Where are the electrons of U¹⁹⁺?

The uranium ion U¹⁹⁺ has 73 electrons and a fixed nucleus, with H = Σᵢ(−½∇ᵢ² − 92/rᵢ) + W (continuum, nonrelativistic, atomic units), where W sums 1/rᵢⱼ over 2628 pairs. Let n count the electrons within R of the nucleus. Bound ⟨n⟩ in an exact ground state, of energy E, for R = 0.022, 0.074, 0.2, 0.57 and 1.1 bohr.

Bounds are rounded outwards (lower ones down, upper ones up). The gap and percentages come from the printed numbers.

The Hartree–Fock determinant [Xe] 4f¹⁴ 5d⁵ ⁶S gives E ≤ −25545. So for any number t, a lower bound L on H + tn gives, in the ground state, t⟨n⟩ ≥ L − E ≥ L + 25545. Smearing the 73 electrons to Gaussians of width s lowers their repulsion, and their difference from a screening charge (charges q shaped like exp(−r²/a²)) has a positive Coulomb energy. Dropping that square gives Onsager's inequality W ≥ Σᵢu(rᵢ) − D, with u(r) = maxₛ[Σq erf(r/√(a² + s²))/r − 1/(√(2π)s)] and D = ΣΣqq′/√(π(a² + a′²)). That leaves independent electrons, whose lowest levels we add up. At t = 0, (q, a) = (3.4, 0.022), (13.3, 0.078), (32, 0.23), (24, 0.55) gives D ≤ 8715.95 (the unrounded sum of self-energies near 210, 905, 1776, 418 and cross terms near 630, 531, 167, 1977, 648, 1454). At a few radii, with one term for each Gaussian and the smeared electron's self-energy last, adding the terms as rounded:

r | best s | u(r) | screened charge 92 − ru
0.01 | 0.012 | 145 + 189 + 157 + 49 − 33 = 507 | 86.9
0.03 | 0.017 | 99 + 180 + 156 + 49 − 23 = 461 | 78.2
0.1 | 0.036 | 34.0 + 119.7 + 146.1 + 48.6 − 11.1 = 337.3 | 58.3
0.3 | 0.084 | 11.3 + 44.3 + 97.8 + 44.3 − 4.7 = 193.0 | 34.1
1 | 0.34 | 3.40 + 13.30 + 31.98 + 23.31 − 1.17 = 70.82 | 21.2

Lower bounds on the filled levels of −½∇² − 92/r + u are 1s² −3739.95, 2s² −667.33, 2p⁶ −648.20, 3s² −181.67, 3p⁶ −171.88, 3d¹⁰ −153.10, 4s² −57.99, 4p⁶ −53.36, 4d¹⁰ −44.57, 4f¹⁴ −32.34, 5s² −23.62, 5p⁶ −21.68, 5d⁵ −18.16, so E ≥ −17232.10 − 8715.95 ≥ −25949. That gap, 404 or 1.6% of the upper bound's size, gets divided by t, so t can't be small, while a large t distorts the atom.

The term tn is a barrier of radius R for t > 0, which bounds the count from below, and a well for t < 0, which bounds it from above. The screening is refitted each time. The table has the best t tried from a round series, and, if that gives information, a smaller and a larger one.

R | t | L | count
0.022 | 1000 | −24032 | ≥ 1.5
0.022 | 2000 | −22348 | ≥ 1.5
0.022 | 5000 | −19123 | ≥ 1.2
0.022 | −700 | −27437 | ≤ 2.8
0.022 | −1500 | −29313 | ≤ 2.6
0.022 | −3000 | −33518 | ≤ 2.7
0.074 | 150 | −24506 | ≥ 6.9
0.074 | 300 | −23184 | ≥ 7.8
0.074 | 700 | −20385 | ≥ 7.3
0.074 | −150 | −27524 | ≤ 13.2
0.074 | −300 | −29252 | ≤ 12.4
0.074 | −700 | −34754 | ≤ 13.2
0.2 | 70 | −24035 | ≥ 21.5
0.2 | 150 | −22110 | ≥ 22.9
0.2 | 300 | −19645 | ≥ 19.6
0.2 | −50 | −27454 | ≤ 38.2
0.2 | −100 | −29118 | ≤ 35.8
0.2 | −200 | −32948 | ≤ 37.1
0.57 | 20 | −24768 | ≥ 38.8
0.57 | 50 | −23241 | ≥ 46.0
0.57 | 100 | −21418 | ≥ 41.2
0.57 | −50 | −29195 | ≤ 73.0 (no information)
0.57 | −100 | −32727 | ≤ 71.9
0.57 | −200 | −39964 | ≤ 72.1
1.1 | 20 | −24591 | ≥ 47.7
1.1 | 50 | −22868 | ≥ 53.5
1.1 | 100 | −20734 | ≥ 48.1
1.1 | −700 | −77028 | ≤ 73.6 (no information)

For the barrier of height 300 and radius 0.074, (q, a) = (3.2, 0.022), (12.8, 0.087), (33.7, 0.24), (23, 0.58) gives D ≤ 8218.13 and, per electron, the lower bounds 1s² −3475.15, 2s² −524.36, 2p⁶ −464.80, 3s² −158.49, 3p⁶ −147.70, 3d¹⁰ −141.85, 4s² −52.86, 4p⁶ −48.54, 4d¹⁰ −41.75, 4f¹⁴ −34.79, 5s² −22.26, 5p⁶ −20.47, 5d⁵ −17.46, so H + tn ≥ −14965.66 − 8218.13 ≥ −23184. Hence ⟨n⟩ ≥ (−23184 + 25545)/300 ≥ 7.8.

For the well of depth 300 and radius 0.074, (q, a) = (2.9, 0.02), (14.9, 0.067), (30.1, 0.22), (24.9, 0.52) gives D ≤ 9404.88 and, per electron, the lower bounds 1s² −3996.76, 2p⁶ −861.63, 2s² −845.09, 3s² −195.76, 3p⁶ −184.32, 3d¹⁰ −184.26, 4s² −60.30, 4p⁶ −55.38, 4d¹⁰ −51.03, 4f¹⁴ −29.39, 5s² −24.04, 5p⁶ −22.03, 5d⁵ −19.58, so H + tn ≥ −19846.32 − 9404.88 ≥ −29252. Hence ⟨n⟩ ≤ (−29252 + 25545)/(−300) ≤ 12.4. Keeping the screening of t = 0 would give only 12.6.

Taking the best rows, and that the count lies between 0 and 73:

R | subshells with ⟨r⟩ < R | determinant's count | certified count | enclosed charge 92 − ⟨n⟩
0.022 | 1s | 2.0 | 1.5 to 2.6 | 89.4 to 90.5
0.074 | 1s 2s 2p | 9.9 | 7.8 to 12.4 | 79.6 to 84.2
0.2 | 1s 2s 2p 3s 3p 3d | 28.4 | 22.9 to 35.8 | 56.2 to 69.1
0.57 | 1s 2s 2p 3s 3p 3d 4s 4p 4d 4f | 60.2 | 46.0 to 71.9 | 20.1 to 46.0
1.1 | 1s 2s 2p 3s 3p 3d 4s 4p 4d 4f 5s 5p 5d | 71.9 | 53.5 to 73.0 | 19.0 to 38.5

The intervals span 55%, 46%, 45%, 43% and 27% of the determinant's counts. On average at most 19.5 electrons lie beyond 1.1 bohr.